Weighted clusters for the spin-1/2 Heisenberg model in a field on a six-coordinated hexagonal net, J = (0.5, 1, 1), h = 1.5

Spins 1/2 sit on an infinite six-coordinated hexagonal net. Its 3D cell has six sites (A1 to A6), and A1(0,0,1) is A1 shifted by (0,0,1) cells. Each cell's 18 bonds form three symmetry classes:
class 1, J₁ = 0.5: A1–A1(0,0,1), A2–A2(0,0,1), A3–A3(0,0,1), A4–A4(0,0,1), A5–A5(0,0,1), A6–A6(0,0,1) (making chains)
class 2, J₂ = 1: A1–A3, A1–A3(0,0,1), A2–A5, A2–A5(0,0,−1), A4–A6(1,0,0), A4–A6(1,0,−1) (making chains)
class 3, J₃ = 1: A1–A2, A1–A4(0,0,1), A2–A4, A3–A5(0,−1,−1), A3–A6(0,−1,0), A5–A6 (making chains)
H = Σ J Sᵢ·Sⱼ − h Σ Sᶻᵢ counts each bond once, with h = 1.5 and ħ = 1. Bound the ground-state energy per site, e.

Bounds are rounded outwards (lower ones down, upper ones up). Unless stated otherwise, gaps and percentages come from the printed numbers.

Let c₁, c₂, c₃ be the means of ⟨S·S⟩ over each class and m that of ⟨Sᶻ⟩ over the sites. Then e = 0.5 c₁ + c₂ + c₃ − 1.5 m. Let each bond take the field 0.3 |J| from each end. One bond splits by its total Sᶻ, with levels −0.375, 0.125, −0.025, 0.275 in class 1; −0.75, 0.25, −0.05, 0.55 in classes 2 and 3. Term by term, e ≥ −0.375 − 2 × 0.75 = −1.8750.

Any state bounds e from above. These repeat a unit along the given cell vectors, perhaps with commuting or disjoint gates on top, so that interval arithmetic can evaluate them on the infinite lattice.
optimized unit | repeated by | e ≤
18 unentangled spins | (1,0,0) (0,1,0) (0,0,3) | −0.5566
18 spins with 54 commuting gates exp(−iθSᶻSᶻ), one a bond, in local axes | (1,0,0) (0,1,0) (0,0,3) | −0.6527
one 16-site and one 2-site cluster | (1,0,0) (0,1,0) (0,0,3) | −0.6249
one 16-site and one 2-site cluster joined by three 4-site and one 3-site gate | (1,0,0) (0,1,0) (0,0,3) | −0.6565

For Anderson's cluster bound, spread one cell's total couplings, 3 for c₁, 6 for c₂, 6 for c₃ and −9 for m, over the matching terms in a cluster, to make an operator W. Averaged over its symmetry copies, ⟨W⟩ = 6e in the ground state, so e ≥ λ/6 for its lowest eigenvalue λ. The weights can be tuned, and other terms added with weights that cancel over equivalent places, since neither changes that average. These are five of 38 clusters tried with tuned weights, each the best trade-off of bound and simplicity in its size range, except IV, picked as a weaker contrast:
I, A1 with its six neighbours: A1, A3, A3(0,0,1), A1(0,0,1), A1(0,0,−1), A2, A4(0,0,1)
II, A1 with its six neighbours and two further sites: A1, A3, A3(0,0,1), A1(0,0,1), A1(0,0,−1), A2, A4(0,0,1), A4, A2(0,0,1)
III, a square with eight of its 13 neighbours: A1, A2, A4, A1(0,0,−1), A2(0,0,−1), A4(0,0,1), A2(0,0,1), A4(0,0,−1), A5(0,0,−1), A6(1,0,0), A5, A6(1,0,−1)
IV, a class-1 bond with eight of its nine neighbours and two further sites: A1, A1(0,0,1), A2(0,0,1), A4(0,0,1), A2, A4(0,0,2), A3, A3(0,0,2), A1(0,0,−1), A1(0,0,2), A2(0,0,−1), A4(0,0,3)
V, a square with eight of its 13 neighbours and two further sites: A1, A2, A4, A1(0,0,−1), A2(0,0,−1), A4(0,0,1), A2(0,0,1), A4(0,0,−1), A5(0,0,−1), A6(1,0,0), A5, A6(1,0,−1), A5(0,0,−2), A6(1,0,1)

The table has certified lower bounds on e, with the number of free weights in brackets. The gap is from a row's best bound to the best trial state's energy, relative to that energy's magnitude, 0.6565.
cluster | sites | bonds by class | equal weights | tuned weights | added pair terms | added three-site terms | gap | seconds
I | 7 | 3+4+2 | −1.0713 | −0.7994 (5) | −0.7784 (11) | −0.7749 (20) | 18% | 0.7
II | 9 | 5+4+6 | −0.8768 | −0.7749 (9) | −0.7620 (27) | −0.7496 (84) | 14% | 2
III | 12 | 7+8+7 | −0.8455 | −0.7510 (14) | −0.7407 (54) | not run | 13% | 6
IV | 12 | 7+4+7 | −0.9982 | −0.8529 (12) | −0.8289 (46) | −0.8042 (197) | 22% | 51
V | 14 | 9+10+7 | −0.8857 | −0.7461 (17) | −0.7312 (75) | not run | 11% | 51
On V, tuned weights close 61% of the gap from −0.8857 and added pair terms 6.5%. The 9 sites of II beat the 12 of IV by 0.0546.

Number the sites of III from 1 to 12. Each row's terms share its weight evenly.
for | terms | equal weight | mean in a ground state of that W | tuned weight
c₁ | 1–4 | 3/7 | −0.157 | −0.093
c₁ | 2–5, 3–6 | 6/7 | −0.076 | 1.289
c₁ | 2–7, 3–8 | 6/7 | −0.241 | 1.202
c₁ | 9–11, 10–12 | 6/7 | 0.184 | 0.602
c₂ | 2–9, 3–10 | 1.5 | −0.218 | 2.146
c₂ | 2–11, 3–12 | 1.5 | −0.208 | 2.047
c₂ | 5–9, 6–10 | 1.5 | −0.190 | 1.046
c₂ | 7–11, 8–12 | 1.5 | −0.011 | 0.761
c₃ | 1–2, 3–4 | 12/7 | −0.492 | 2.373
c₃ | 1–6, 4–5 | 12/7 | −0.273 | 0.866
c₃ | 2–3 | 6/7 | −0.202 | 2.117
c₃ | 5–8, 6–7 | 12/7 | −0.565 | 0.644
m | 1, 4 | −1.5 | 0.184 | −1.273
m | 2, 3 | −1.5 | −0.122 | −4.528
m | 5, 6 | −1.5 | −0.041 | −1.196
m | 7, 8 | −1.5 | 0.130 | −0.631
m | 9, 10 | −1.5 | 0.411 | −0.698
m | 11, 12 | −1.5 | 0.438 | −0.674
Equal weights let m be −0.122 on site 2 but 0.438 on the equivalent site 11. Tuning gives these two terms the weights −2.3 and −0.34, and both means become 0.127 in a mixture of the tuned W's lowest states. For total Sᶻ = 0, 1, 2, 3, 4, W's lowest levels are −4.4681, −4.5055, −4.5058, −4.3345, −4.0099, and no other sector goes below the least of them. With these rounded weights, interval Cholesky factorization proves W ≥ −4.5059, so e ≥ −0.7510.

That optimum still tells apart operators that the lattice makes equivalent. Added terms equalize the sets (a), (b) and (c) in turn, each the best of up to four tried, using eight of the 40 further free weights.
set | added terms | mean just before its turn | weight
(a) | Sᶻ₁Sᶻ₁₀, Sᶻ₄Sᶻ₉ | −0.005 | −0.36
(a) | Sᶻ₁Sᶻ₁₁, Sᶻ₄Sᶻ₁₂ | 0.040 | 0.18
(a) | Sᶻ₂Sᶻ₁₀, Sᶻ₃Sᶻ₉ | 0.040 | 0.67
(a) | Sᶻ₅Sᶻ₁₂, Sᶻ₆Sᶻ₁₁ | 0.004 | −0.49
(b) | SˣSˣ + SʸSʸ on 1–10, 4–9 | −0.014 | −0.43
(b) | SˣSˣ + SʸSʸ on 1–11, 4–12 | 0.068 | 0.47
(b) | SˣSˣ + SʸSʸ on 2–10, 3–9 | 0.057 | 0.37
(b) | SˣSˣ + SʸSʸ on 5–12, 6–11 | −0.004 | −0.41
(c) | SˣSˣ + SʸSʸ on 1–3, 2–4 | 0.121 | 0.08
(c) | SˣSˣ + SʸSʸ on 1–7, 4–8 | 0.146 | 0.4
(c) | SˣSˣ + SʸSʸ on 2–6, 3–5 | 0.111 | −0.48
The 18 earlier weights are now 0.07, 1.33, 1.1, 0.5, 2.43, 2.35, 0.74, 0.48, 2.55, 0.6, 2.4, 0.45, −1.27, −5.01, −0.94, −0.47, −0.71, −0.6. With this rounding, W ≥ −4.4657, so e ≥ −0.7443, a gain of 0.0067. With unrounded weights, the three steps bring 19%, 64% and 18% of the gain (101% in all, owing to rounding). The table's −0.7407 comes from a separate certificate, with all 54 free weights tuned to seven decimals.

The best lower bound is the table's entry for V with added pair terms, whose certificate isn't printed. So −0.7312 ≤ e ≤ −0.6565, which is 0.0999 to 0.1746 below the unentangled state's −0.5566.
uncertified mean | optimum of cluster V | best trial state | difference × coefficient in e
c₁ | −0.1085 | −0.0885 | 0.0100
c₂ | −0.1718 | −0.1367 | 0.0351
c₃ | −0.3150 | −0.2605 | 0.0545
m | 0.1267 | 0.1434 | −0.0251
The last column adds up to 0.0745, which differs from cluster V's gap of 0.0747 owing to rounding.

Retuning cluster III, without added terms, at other values of h gives these bounds, beside its uncertified means:
h | e ≥ | c₁ | c₂ | c₃ | m
0 | −0.6606 | −0.17 | −0.19 | −0.39 | 0.00
0.5 | −0.6732 | −0.16 | −0.19 | −0.38 | 0.05
1 | −0.7025 | −0.14 | −0.20 | −0.36 | 0.08
2 | −0.8271 | −0.09 | −0.17 | −0.28 | 0.17
2.5 | −0.9243 | −0.06 | −0.13 | −0.21 | 0.22
3.5 | −1.2047 | 0.02 | 0.03 | −0.05 | 0.34
Used as a trial state at another h, the original ground state has energy e + (−m)(h − 1.5), which can't be below that row's bound. Since e ≤ −0.6565, h = 2.5 gives m ≤ (−0.9243 + 0.6565)/(−1) ≤ 0.268 and h = 0 gives m ≥ (−0.6606 + 0.6565)/1.5 ≥ −0.003.